Squares of differential operators for a position-dependent mass

(a) On the line, with p = −i d/dx, let H = (1/2)px²p + p² + x⁴ + (1/2)x². Enclose E₀, the infimum of ⟨H⟩.
(b) As in (a), with H = 2px²p + p² + x⁴ + (1/2)x².
(c) As in (a), with H = 3px²p + p² + x⁴ + (1/2)x².

Bounds are rounded outwards (lower ones down, upper ones up). Gaps and percentages come from the rounded numbers as printed.

(a) H is real, so take ψ real. Products are reduced by parts: ∫fψψ′ = −½∫f′ψ².

The squares
  ‖x²ψ − (1/2)ψ‖² = ⟨x⁴ − x² + 1/4⟩
  (1/2)‖xψ′‖² = ⟨(1/2)px²p⟩
  ‖ψ′ + (6/5)xψ‖² = ⟨p² + (36/25)x² − 6/5⟩
  (3/50)‖xψ‖² = ⟨(3/50)x²⟩
add up to ⟨H − 19/20⟩, so E₀ ≥ 19/20 = 0.95.

Mixing xψ′ into the squares does better:
  ‖x²ψ + (11/16)xψ′ + (3/80)ψ‖² = ⟨(121/256)px²p + x⁴ − (159/80)x² − 39/1600⟩
  (7/256)‖xψ′ + (1/5)ψ‖² = ⟨(7/256)px²p − 7/1600⟩
  ‖ψ′ + (25/16)xψ‖² = ⟨p² + (625/256)x² − 25/16⟩
  (59/1280)‖xψ‖² = ⟨(59/1280)x²⟩
These add up to ⟨H − 1273/800⟩, so E₀ ≥ 1273/800 > 1.591.

The state e^(−3x²/4) has ⟨px²p⟩ = 3/4, ⟨p²⟩ = 3/4, ⟨x⁴⟩ = 1/3 and ⟨x²⟩ = 1/3, so E₀ ≤ 3/8 + 3/4 + 1/3 + 1/6 = 13/8 = 1.625.

So 1.591 ≤ E₀ ≤ 1.625, a gap of 2.5% of the height above the least value of H's Weyl symbol (1.37). Numerically (uncertified) E₀ ≈ 1.6229. On the same scale the lower bounds 0.950 and 1.591 miss it by 49% and 2.3%, and the upper by 0.15%.

(b) The squares
  ‖x²ψ − (1/4)ψ‖² = ⟨x⁴ − (1/2)x² + 1/16⟩
  2‖xψ′‖² = ⟨2px²p⟩
  ‖ψ′ + xψ‖² = ⟨p² + x² − 1⟩
add up to ⟨H − 15/16⟩, so E₀ ≥ 15/16 > 0.93.

Mixing xψ′ into the squares does better:
  ‖x²ψ + (7/5)xψ′ + (1/2)ψ‖² = ⟨(49/25)px²p + x⁴ − (16/5)x² − 9/20⟩
  (1/25)‖xψ′‖² = ⟨(1/25)px²p⟩
  ‖ψ′ + (19/10)xψ‖² = ⟨p² + (361/100)x² − 19/10⟩
  (9/100)‖xψ‖² = ⟨(9/100)x²⟩
These add up to ⟨H − 47/20⟩, so E₀ ≥ 47/20 = 2.35.

The state e^(−3x²/4) has ⟨px²p⟩ = 3/4, ⟨p²⟩ = 3/4, ⟨x⁴⟩ = 1/3 and ⟨x²⟩ = 1/3, so E₀ ≤ 3/2 + 3/4 + 1/3 + 1/6 = 11/4 = 2.75.

So 2.35 ≤ E₀ ≤ 2.75, a gap of 24% of the height above the least value of H's Weyl symbol (1.64). Numerically (uncertified) E₀ ≈ 2.637. On the same scale the lower bounds 0.93 and 2.35 miss it by 104% and 18%, and the upper by 6.9%.

(c) The squares
  ‖x²ψ − (1/4)ψ‖² = ⟨x⁴ − (1/2)x² + 1/16⟩
  3‖xψ′‖² = ⟨3px²p⟩
  ‖ψ′ + xψ‖² = ⟨p² + x² − 1⟩
add up to ⟨H − 15/16⟩, so E₀ ≥ 15/16 > 0.93.

Mixing xψ′ into the squares does better:
  ‖x²ψ + (27/16)xψ′ + (5/8)ψ‖² = ⟨(729/256)px²p + x⁴ − (61/16)x² − 85/128⟩
  (39/256)‖xψ′ + (6/13)ψ‖² = ⟨(39/256)px²p − 63/1664⟩
  ‖ψ′ + (33/16)xψ‖² = ⟨p² + (1089/256)x² − 33/16⟩
  (15/256)‖xψ‖² = ⟨(15/256)x²⟩
These add up to ⟨H − 575/208⟩, so E₀ ≥ 575/208 > 2.76.

The state e^(−x²) has ⟨px²p⟩ = 3/4, ⟨p²⟩ = 1, ⟨x⁴⟩ = 3/16 and ⟨x²⟩ = 1/4, so E₀ ≤ 9/4 + 1 + 3/16 + 1/8 = 57/16 < 3.57.

So 2.76 ≤ E₀ ≤ 3.57, a gap of 46% of the height above the least value of H's Weyl symbol (1.75). Numerically (uncertified) E₀ ≈ 3.252. On the same scale the lower bounds 0.93 and 2.76 miss it by 133% and 28%, and the upper by 18%.